Contact forces on a line: energy bounds for AAB, AAC and AABC with masses 3 : 6 : 4

Particles on a continuous line, at zero total momentum, have H = Σpᵢ²/2mᵢ − Σgᵢⱼ δ(xᵢ − xⱼ), with ħ = 1, masses m_A = 3, m_B = 6 and m_C = 4, and couplings g_AA = 2, g_AB = 4, g_AC = 4 and g_BC = 3. Like particles are bosons. Bound the bottom E of the spectrum of AAB, AAC and AABC, and test its stability.

Bounds given as decimals are rounded outwards (lower ones down, upper ones up), and decimal values of ε down. Percentages come from the printed numbers.

Pairs. If the kinetic energy is shared out as Σaᵢⱼpᵢⱼ², with pᵢⱼ conjugate to xᵢ − xⱼ, each attractive pair contributes at least −g²/4a. With μ the reduced mass, the naive a = 1/[2μ(N − 1)], for N particles, drops the pairs' overall motion, and Hall and Post's a = (mᵢ + mⱼ)/(2μΣm) does not. Their optimized version also mixes spectators' momenta into each pᵢⱼ (particles are numbered alphabetically). Percentages are gaps to the best upper bound, relative to its size.
For AAB, the attractive pairs AA and AB get a = (1/6, 1/8) and E ≥ −6 + 2 × (−32) = −70 (61%), or a = (1/6, 3/16) and E ≥ −6 + 2 × (−64/3) = −146/3 (12%). With p₁₂ = (p₁ − p₂)/2 and p₁₃ = (p₁ − p₃)/2 − (2/9)p₂, the shares can be a = (0.12035, 0.20415), rounded down, and E ≥ −47.50 (9.3%).
For AAC, the attractive pairs AA and AC get a = (1/6, 7/48) and E ≥ −6 + 2 × (−192/7) = −426/7 (59%), or a = (1/5, 49/240) and E ≥ −5 + 2 × (−960/49) = −2165/49 (16%). With p₁₂ = (p₁ − p₂)/2 and p₁₃ = (p₁ − p₃)/2 − (1/6)p₂, the shares can be a = (0.12500, 0.23437), rounded down, and E ≥ −42.14 (10%).
For AABC, the attractive pairs AA, AB, AC and BC get a = (1/9, 1/12, 7/72, 5/72) and E ≥ −9 + 2 × (−48) + 2 × (−288/7) − 162/5 = −7689/35 (87%), or a = (1/8, 9/64, 49/384, 25/192) and E ≥ −8 + 2 × (−256/9) + 2 × (−1536/49) − 432/25 ≥ −144.9 (23%). With p₁₂ = (p₁ − p₂)/2, p₁₃ = (p₁ − p₃)/2 − (3/17)p₂ − (2/17)p₄, p₁₄ = (p₁ − p₄)/2 − (2/19)p₂ − (1/19)p₃ and p₃₄ = (p₃ − p₄)/2 + (1/15)(p₁ + p₂), the shares can be a = (0.08496, 0.1458, 0.1567, 0.1029), rounded down, and E ≥ −139.6 (19%).

Orderings. Cut space into the orderings of the particles, and split each contact's g into shares y and y′ for the two orderings that meet there. In one ordering, give the particles numbers u that step up by y from left to right. Completing the squares |∂ᵢΨ + 2mᵢuᵢΨ|², with Σmu shifted to 0, absorbs those shares and leaves the energy ε = −2[Σmu² − (Σmu)²/Σm], so E ≥ min ε. One choice is y = g/2. Another is Barta's, 2mᵢuᵢ = −∂ᵢ ln ψ for ψ = exp(−Σκᵢⱼ|xᵢ − xⱼ|) with κ = μg, and then ε is ψ's local energy. Mirror images are counted together.
For AAB, κ = 3 (AA) and 8 (AB).
ordering | ε for y = g/2 | 2mu from ψ | its ε
AAB | −81/2 | −11, −5, 16 | −137/3
ABA | −48 | −11, 0, 11 | −121/3
Halving is limited by ABA, where u = (0, 2, 4) and E ≥ −2[72 − 24²/12] = −48 (10%). Barta's choice is limited by AAB, and gives E ≥ −137/3 (5.1%).
For AAC, κ = 3 (AA) and 48/7 (AC).
ordering | ε for y = g/2 | 2mu from ψ | its ε
AAC | −33 | −69/7, −27/7, 96/7 | −2067/49
ACA | −48 | −69/7, 0, 69/7 | −1587/49
Halving is limited by ACA, where u = (0, 2, 4) and E ≥ −2[64 − 20²/10] = −48 (26%). Barta's choice is limited by AAC, and gives E ≥ −2067/49 (10%).
For AABC, κ = 3 (AA), 8 (AB), 48/7 (AC) and 36/5 (BC).
ordering | ε for y = g/2 | 2mu from ψ | its ε
AABC | −687/8 | −125/7, −83/7, 44/5, 732/35 | −137.8
AACB | −201/2 | −125/7, −83/7, 228/35, 116/5 | −126.8
ABAC | −144 | −125/7, −36/5, 29/7, 732/35 | −115.1
ABCA | −3255/32 | −125/7, −36/5, 36/5, 125/7 | −117.1
ACAB | −168 | −125/7, −36/5, 13/7, 116/5 | −105.1
BAAC | −999/8 | −116/5, −13/7, 29/7, 732/35 | −103.0
Halving is limited by ACAB, where u = (0, 2, 4, 6) and E ≥ −2[280 − 56²/16] = −168 (43%). Barta's choice is limited by AABC, and gives E ≥ −137.8 (17%).

Best shares. Maximizing min ε, with y + y′ ≥ g at each contact, is a convex problem, whose solution is rounded here. The last column compares its multipliers with the orderings' probabilities in the best one-term trial state shown below, each rounded so that they add up to 1. For AAB:
ordering | y | ε | probability
AAB | 1, 2.097 | −43.47 | 0.594 / 0.579
ABA | 1.903, 1.903 | −43.46 | 0.406 / 0.421
So E ≥ −43.47, and with six decimals in y, E ≥ −43.463 (0.051%, 0.05 s).
For AAC:
ordering | y | ε | probability
AAC | 1, 2.213 | −38.33 | 0.622 / 0.606
ACA | 1.787, 1.787 | −38.33 | 0.378 / 0.394
So E ≥ −38.33, and with six decimals in y, E ≥ −38.327 (0.21%, 0.01 s).
For AABC:
ordering | y | ε | probability
AABC | 1, 2.457, 1.742 | −117.7 | 0.175 / 0.164
AACB | 1, 2.524, 1.258 | −117.7 | 0.147 / 0.143
ABAC | 2.168, 1.543, 1.854 | −117.7 | 0.183 / 0.183
ABCA | 2.322, 1.5, 2.146 | −117.7 | 0.215 / 0.213
ACAB | 1.968, 1.476, 1.678 | −117.7 | 0.153 / 0.160
BAAC | 1.832, 1, 2.032 | −117.7 | 0.127 / 0.137
So E ≥ −117.7, and with six decimals in y, E ≥ −117.68 (0.15%, 0.03 s).

Upper bounds. The state exp(−Σ c × gap between neighbours) is continuous if each rate c depends only on the two groups that the gap separates, and an ordering then has weight Π1/c, as does its mirror image.
For AAB, ψ has c = 11 (A|AB) and 16 (B|AA), and the weighted mean of its ε gives E ≤ −825/19. A sum of six such terms gives −43.441 (0.2 s).
For AAC, ψ has c = 69/7 (A|AC) and 96/7 (C|AA), and the weighted mean of its ε gives E ≤ −3473/91. Rates (10, 13) give −38.207, and a sum of six such terms gives −38.246 (0.1 s).
For AABC, ψ has c = 125/7 (A|ABC), 116/5 (B|AAC), 732/35 (C|AAB), 208/7 (AA|BC) and 877/35 (AB|AC), and the weighted mean of its unrounded ε gives E ≤ −117.2. Rates (18, 24, 21, 29, 26) give −117.40, and a sum of six such terms gives −117.50 (2.0 s).

Result. The same method bounds the fragments, whose energies are the break-up thresholds. For AAB, −43.463 ≤ E ≤ −43.441. The thresholds obey E(AB) ≥ −16 and E(AA) ≥ −3, so AAB is stable by at least 27. For AAC, −38.327 ≤ E ≤ −38.246. The thresholds obey E(AC) ≥ −96/7 and E(AA) ≥ −3, so AAC is stable by at least 24. For AABC, −117.68 ≤ E ≤ −117.50. The thresholds obey E(ABC) ≥ −54.23, E(AAB) ≥ −43.47, E(AAC) ≥ −38.33 and E(AC) + E(AB) ≥ −29.72, and the rest are no lower than the last, so AABC is stable by at least 63.